A Landau-level droplet of seven spin-polarized fermions at L = 34 with Gaussian repulsion: bounds from smaller clusters

Seven spin-polarized fermions in the plane are restricted to one Landau level, with orbitals of angular momentum 0, 1, 2, … and total angular momentum L = 34, which leaves 82 states. A pair of relative angular momentum m (odd) has the energy V_m = (1/2)^m, as for a Gaussian potential in the lowest level. Bound the least interaction energy E.

Bounds are rounded outwards (lower ones down, upper ones up), the certificate's constant down, and the first term of each S(x) up. Gaps come from the printed numbers.

The energy is Σ V_m n_m, where n_m ≥ 0 is the mean number of pairs with that m, so conditions on the n_m bound it from below. The m of the 21 pairs sum to 7/2 times the part of L that isn't in the centre of mass, so Σ m n_m ≤ 7·34/2 = 119, a mean m ≤ 17/3. The optimum, on the convex hull of V_m, is n₅ = 14 and n₇ = 7, with V₅ = 1/32 and V₇ = 1/128, so E ≥ 14·(1/32) + 7·(1/128) → 0.49.

The guiding-centre structure factor at wave number √x is a mean square. Averaged over directions, that says S(x) = 3.5 exp(x/2) + Σ n_m L_m(x) ≥ 0, with Laguerre's L_m. With the first term rounded up, that optimum has S(0.6) ≈ 4.73 + 14·(−0.534) + 7·(−0.504) ≈ −6.3. Imposing it at 19 points up to x = 5 gives 1.95, at n₁ ≈ 0.655, n₃ ≈ 13.02, n₉ ≈ 0.640 and n₁₁ ≈ 6.68 (rounded afterwards). The rounded certificate is V_m ≥ 0.4446 − 0.0435 m + 0.389 L_m(0.7) + 0.0365 L_m(1.5) for m = 1, 3, …, 33, so E ≥ 21·0.4446 − 0.0435·119 − 0.389·4.97 − 0.0365·7.41 ≥ 1.95.

Clusters give another bound. Let e_k(M) be the least energy of k particles with angular momentum M. Any k of the seven have the same energy per pair as the whole, and a mean internal M ≤ 34(k − 1)/6, so the lower convex hull of e_k over all M ≤ 34 bounds that energy. Only M near the mean are listed, but the hull also takes in the others, bounded by diagonalization or by the hull for k − 1.
k = 3, mean M ≤ 34/3: for M = 7 to 16, e₃ ≥ 0.5332, 0.531, 0.2111, 0.2111, 0.2111, 0.0885, 0.0885, 0.0885, 0.0354, 0.0354. The hull rests on M = 9 and 12, so E ≥ (21/3)·[(2/9)·0.2111 + (7/9)·0.0885] ≥ 0.81.
k = 4, mean M ≤ 17: for M = 12 to 22, e₄ ≥ 0.9858, 0.9373, 0.6183, 0.6183, 0.6068, 0.592, 0.3196, 0.3196, 0.3109, 0.2966, 0.1796. The hull rests on M = 14 and 18, so E ≥ (21/6)·[(1/4)·0.6183 + (3/4)·0.3196] ≥ 1.37.
k = 5, mean M ≤ 68/3: for M = 18 to 27, e₅ ≥ 1.4661, 1.4661, 1.2033, 1.2033, 1.0377, 1.0377, 1.0081, 0.7468, 0.7468, 0.719. The hull rests on M = 20 and 25, so E ≥ (21/10)·[(7/15)·1.2033 + (8/15)·0.7468] ≥ 2.01.
k = 6, mean M ≤ 85/3: for M = 24 to 33, e₆ ≥ 2.3624, 2.0822, 2.0822, 1.9094, 1.9094, 1.7652, 1.5104, 1.5104, 1.5104, 1.3296. The hull rests on M = 25 and 30, so E ≥ (21/15)·[(1/3)·2.0822 + (2/3)·1.5104] ≥ 2.38.

From above, the best single configuration, in the orbitals 1, 3, 4, 5, 6, 7, 8, has n₁, n₃, …, n₁₅ ≈ 5.15, 3.48, 3.46, 3.15, 2.49, 1.87, 1.02, 0.39 and, from all its unrounded n_m, E ≤ 3.15. Diagonalization gives 3.91, 5.75, 3.57, 2.50, 2.05, 1.59, 0.97, 0.45 and E ≤ 2.81, with one unit of L in the centre of mass.
bound | largest matrix | E ≥ | gap/2.81 | time
pairs | 1 | 0.49 | 83% | –
pairs and S(x) | 1 | 1.95 | 31% | 10 ms
k = 3 | 21 | 0.81 | 71% | 10 ms
k = 4 | 84 | 1.37 | 51% | 20 ms
k = 5 | 333 | 2.01 | 28% | 0.1 s
k = 6 | 235 | 2.38 | 15% | 60 ms

For L = 31 to 36, the best of these methods, rerun at each L, put E in [2.78, 3.18], [2.64, 3.05], [2.51, 2.81], [2.38, 2.81], [2.24, 2.70], [2.11, 2.51].